Proving the ground-state spin of a seven-site cluster with 17 bonds as a site energy varies

The seven sites have one orbital each, and the 17 bonds are 1–2–…–7, 1–4, 1–6, 1–7, 2–5, 2–6, 2–7, 3–6, 3–7, 4–6, 4–7 and 5–7. The Hamiltonian is H = −t Σ hᵢⱼ + U Σ nᵢ↑nᵢ↓, where hᵢⱼ = Σσ (c†ᵢσ cⱼσ + h.c.) hops along a bond. Here t = 1 and U = 4, so energies are in units of t.

Let H(λ) be this Hamiltonian with the energy of sites 6 and 7 lowered by λ. E(S) is the finite model's lowest energy with eight electrons and total spin S. Which spin is lowest at each point of 2 ≤ λ ≤ 5?

Lower bounds are rounded down, intervals where the spin is proved are rounded inwards, and those that contain a crossing outwards. Percentages come from the printed intervals.

Values on a grid prove nothing in between, but each E is a minimum of functions linear in λ, and so is concave. It therefore lies above the chord through any two lower bounds, between their points, and below the straight line ⟨H(λ)⟩ of any one trial state, whose slope is that state's occupation of the shifted sites, with a minus sign. The lower bounds below come from verified Cholesky factorizations (the numbers of multiplets are 588 for S = 1 and 140 for S = 2; 1.5 s in all), and the lines from the lowest state at each point, rounded upwards.

λ | E(1) ≥ | line above E(1) | E(2) ≥ | line above E(2) | other spins ≥
2 | −6.6525 | −0.9528 − 2.8497λ | −6.5979 | −1.541 − 2.5284λ | −6.4186
3 | −9.6222 | −0.3607 − 3.0871λ | −9.4805 | 0.9808 − 3.487λ | −9.5614
3.24 | −10.3698 | −0.1858 − 3.1431λ | −10.3207 | 1.0636 − 3.5136λ | −10.3616
3.5 | −11.2610 | 0.8188 − 3.4513λ | −11.2377 | 1.1518 − 3.5398λ | −11.2344
3.75 | −12.1269 | 0.9098 − 3.4764λ | −12.1256 | 1.2369 − 3.5633λ | −12.0794
4 | −12.9991 | 1.0034 − 3.5006λ | −13.0192 | 1.3229 − 3.5855λ | −12.9301
5 | −16.5451 | 1.4021 − 3.5894λ | −16.6454 | 1.6767 − 3.6643λ | −16.3884

The lines above E(2) from λ = 4 and 5 meet at λ ≈ 4.4898477, at a height of −14.7754. The nearest rival chord, under E(1), is at −14.7361 there and clears both ends too, so S = 2 on that whole interval. Between λ = 3.75 and 4, the chord under E(2) minus the line 0.9098 − 3.4764λ above E(1) goes from 0.0011 to −0.0234, which gives S = 1 from 3.75 up to 3.761. Between λ = 4 and 3.75, the chord under E(1) minus the line 1.3229 − 3.5855λ above E(2) goes from 0.0200 to −0.004175, which gives S = 2 from 4 down to 3.794. The points were chosen one at a time, each near the middle of a long stretch that was still open. Using every interval's chords and the lines from its two ends, they decide this much:

point added | proved | share of the range left open
2 and 5 | S = 1 on (2, 2.1); S = 2 on (4.73, 5) | 88%
4 | S = 1 on (2, 2.15); S = 2 on (3.96, 5) | 60%
3 | S = 1 on (2, 3.21); S = 2 on (3.91, 5) | 23%
3.5 | S = 1 on (2, 3.23) and (3.25, 3.7); S = 2 on (3.82, 5) | 4.7%
3.75 | S = 1 on (2, 3.234) and (3.25, 3.761); S = 2 on (3.77, 5) | 0.83%
3.24 | S = 1 on (2, 3.761); S = 2 on (3.77, 5) | 0.30%

The triplet and the quintet cross somewhere in 3.761 ≤ λ ≤ 3.770. At λ = 3.75 their lines' slopes are −3.4764 and −3.5633, so raising λ favours the quintet.